Testing the correlations of five spins 1

Let Cᵢⱼ = ⟨Sᵢ·Sⱼ⟩, with ħ = 1. Does any state have these values?
  (a) C₁₂ = 0.1, C₁₃ = −1.1, C₁₄ = −1, C₁₅ = −0.8, C₂₃ = −1.7, C₂₄ = −1.4, C₂₅ = −0.6, C₃₄ = 0.2, C₃₅ = −0.5, C₄₅ = −1.1
  (b) C₁₂ = 1, C₁₃ = 0.1, C₁₄ = −0.4, C₁₅ = −0.7, C₂₃ = 0.1, C₂₄ = −0.4, C₂₅ = −0.7, C₃₄ = −0.7, C₃₅ = −0.7, C₄₅ = 0.1
  (c) C₁₂ = −1.9, C₁₃ = −0.4, C₁₄ = −0.1, C₁₅ = −0.1, C₂₃ = 0.3, C₂₄ = −0.5, C₂₅ = −0.5, C₃₄ = −1.3, C₃₅ = −1.4, C₄₅ = 0.8
  (d) C₁₂ = −0.4, C₁₃ = 0.4, C₁₄ = −0.4, C₁₅ = −1.6, C₂₃ = −0.4, C₂₄ = 0.4, C₂₅ = 0.4, C₃₄ = −1.6, C₃₅ = −0.4, C₄₅ = 0.4

(a) Each lies in a pair's range, [−2, 1]. The total spin S of a group fixes Σ Sᵢ·Sⱼ over its pairs at [S(S+1) − Σ s(s+1)]/2, and two groups with largest spins a ≥ b have a scalar product of at least −b(a + 1). So sums of C have floors, which the tables test on each group of sites.

For three sites, the sum over all pairs is at least (0 − 3·2)/2, at S = 0. The sum from each site in turn to the rest, such as C₁₂ + C₁₃, is at least (−1)·3.
sites | all pairs ≥ −3 | each site with the rest ≥ −3
1 2 3 | −2.7 | −1, −1.6, −2.8
1 2 4 | −2.3 | −0.9, −1.3, −2.4
1 2 5 | −1.3 | −0.7, −0.5, −1.4
1 3 4 | −1.9 | −2.1, −0.9, −0.8
1 3 5 | −2.4 | −1.9, −1.6, −1.3
1 4 5 | −2.9 | −1.8, −2.1, −1.9
2 3 4 | −2.9 | −3.1, −1.5, −1.2
2 3 5 | −2.8 | −2.3, −2.2, −1.1
2 4 5 | −3.1 | −2, −2.5, −1.7
3 4 5 | −1.4 | −0.3, −0.9, −1.6

So no state has them: C₂₃ + C₂₄ = −1.7 − 1.4 = −3.1 is 3.3% beyond its floor, and is one of two sums in this table that fail.

(b) Each lies in a pair's range, [−2, 1].

sites | all pairs ≥ −3 | each site with the rest ≥ −3
1 2 3 | 1.2 | 1.1, 1.1, 0.2
1 2 4 | 0.2 | 0.6, 0.6, −0.8
1 2 5 | −0.4 | 0.3, 0.3, −1.4
1 3 4 | −1 | −0.3, −0.6, −1.1
1 3 5 | −1.3 | −0.6, −0.6, −1.4
1 4 5 | −1 | −1.1, −0.3, −0.6
2 3 4 | −1 | −0.3, −0.6, −1.1
2 3 5 | −1.3 | −0.6, −0.6, −1.4
2 4 5 | −1 | −1.1, −0.3, −0.6
3 4 5 | −1.3 | −1.4, −0.6, −0.6

For four sites, the sum over all pairs is at least (0 − 4·2)/2, at S = 0. The sum from each site in turn to the rest, such as C₁₂ + C₁₃ + C₁₄, is at least (−1)·4. The three ways of splitting them into two pairs give sums such as C₁₃ + C₁₄ + C₂₃ + C₂₄, of at least (−2)·3.
sites | all pairs ≥ −4 | each site with the rest ≥ −4 | two against two ≥ −6
1 2 3 4 | −0.3 | 0.7, 0.7, −0.5, −1.5 | −0.6, 0, 0
1 2 3 5 | −0.9 | 0.4, 0.4, −0.5, −2.1 | −1.2, −0.3, −0.3
1 2 4 5 | −1.1 | −0.1, −0.1, −0.7, −1.3 | −2.2, 0, 0
1 3 4 5 | −2.3 | −1, −1.3, −1, −1.3 | −2.5, −1.2, −0.9
2 3 4 5 | −2.3 | −1, −1.3, −1, −1.3 | −2.5, −1.2, −0.9

For five sites, the sum over all pairs is at least (0 − 5·2)/2, at S = 0. The sum from each site in turn to the rest, such as C₁₂ + C₁₃ + C₁₄ + C₁₅, is at least (−1)·5.
sites | all pairs ≥ −5 | each site with the rest ≥ −5
1 2 3 4 5 | −2.3 | 0, 0, −1.2, −1.4, −2

All pass, which alone proves nothing. They belong to the mixture of 40% ↑₁↑₂↑₃↓₄↓₅, 30% (3,5)↑₁↑₂↓₄ and 30% ↑₁↑₂↓₃↑₄↓₅, where (i,j) is a singlet and an arrow a fully polarized spin.

(c) Each lies in a pair's range, [−2, 1].

sites | all pairs ≥ −3 | each site with the rest ≥ −3
1 2 3 | −2 | −2.3, −1.6, −0.1
1 2 4 | −2.5 | −2, −2.4, −0.6
1 2 5 | −2.5 | −2, −2.4, −0.6
1 3 4 | −1.8 | −0.5, −1.7, −1.4
1 3 5 | −1.9 | −0.5, −1.8, −1.5
1 4 5 | 0.6 | −0.2, 0.7, 0.7
2 3 4 | −1.5 | −0.2, −1, −1.8
2 3 5 | −1.6 | −0.2, −1.1, −1.9
2 4 5 | −0.2 | −1, 0.3, 0.3
3 4 5 | −1.9 | −2.7, −0.5, −0.6

sites | all pairs ≥ −4 | each site with the rest ≥ −4 | two against two ≥ −6
1 2 3 4 | −3.9 | −2.4, −2.1, −1.4, −1.9 | −0.7, −3, −4.1
1 2 3 5 | −4 | −2.4, −2.1, −1.5, −2 | −0.7, −3.1, −4.2
1 2 4 5 | −2.3 | −2.1, −2.9, 0.2, 0.2 | −1.2, −1.7, −1.7
1 3 4 5 | −2.5 | −0.6, −3.1, −0.6, −0.7 | −2.9, −1, −1.1
2 3 4 5 | −2.6 | −0.7, −2.4, −1, −1.1 | −3.7, −0.7, −0.8

sites | all pairs ≥ −5 | each site with the rest ≥ −5
1 2 3 4 5 | −5.1 | −2.5, −2.6, −2.8, −1.1, −1.2

So no state has them: C₁₂ + C₁₃ + C₁₄ + C₁₅ + C₂₃ + C₂₄ + C₂₅ + C₃₄ + C₃₅ + C₄₅ = −1.9 − 0.4 − 0.1 − 0.1 + 0.3 − 0.5 − 0.5 − 1.3 − 1.4 + 0.8 = −5.1 is 2.0% beyond its floor.

(d) Each lies in a pair's range, [−2, 1].

sites | all pairs ≥ −3 | each site with the rest ≥ −3
1 2 3 | −0.4 | 0, −0.8, 0
1 2 4 | −0.4 | −0.8, 0, 0
1 2 5 | −1.6 | −2, 0, −1.2
1 3 4 | −1.6 | 0, −1.2, −2
1 3 5 | −1.6 | −1.2, 0, −2
1 4 5 | −1.6 | −2, 0, −1.2
2 3 4 | −1.6 | 0, −2, −1.2
2 3 5 | −0.4 | 0, −0.8, 0
2 4 5 | 1.2 | 0.8, 0.8, 0.8
3 4 5 | −1.6 | −2, −1.2, 0

sites | all pairs ≥ −4 | each site with the rest ≥ −4 | two against two ≥ −6
1 2 3 4 | −2 | −0.4, −0.4, −1.6, −1.6 | 0, −2.8, −1.2
1 2 3 5 | −2 | −1.6, −0.4, −0.4, −1.6 | −1.2, −2.8, 0
1 2 4 5 | −1.2 | −2.4, 0.4, 0.4, −0.8 | −1.2, −1.2, 0
1 3 4 5 | −3.2 | −1.6, −1.6, −1.6, −1.6 | −4, −2.4, 0
2 3 4 5 | −1.2 | 0.4, −2.4, −0.8, 0.4 | −1.2, −1.2, 0

sites | all pairs ≥ −5 | each site with the rest ≥ −5
1 2 3 4 5 | −3.2 | −2, 0, −2, −1.2, −1.2

All pass. They belong to the mixture of 60% (1,5)(3,4)↑₂ and 40% ↓₁↑₂↓₃↑₄↑₅.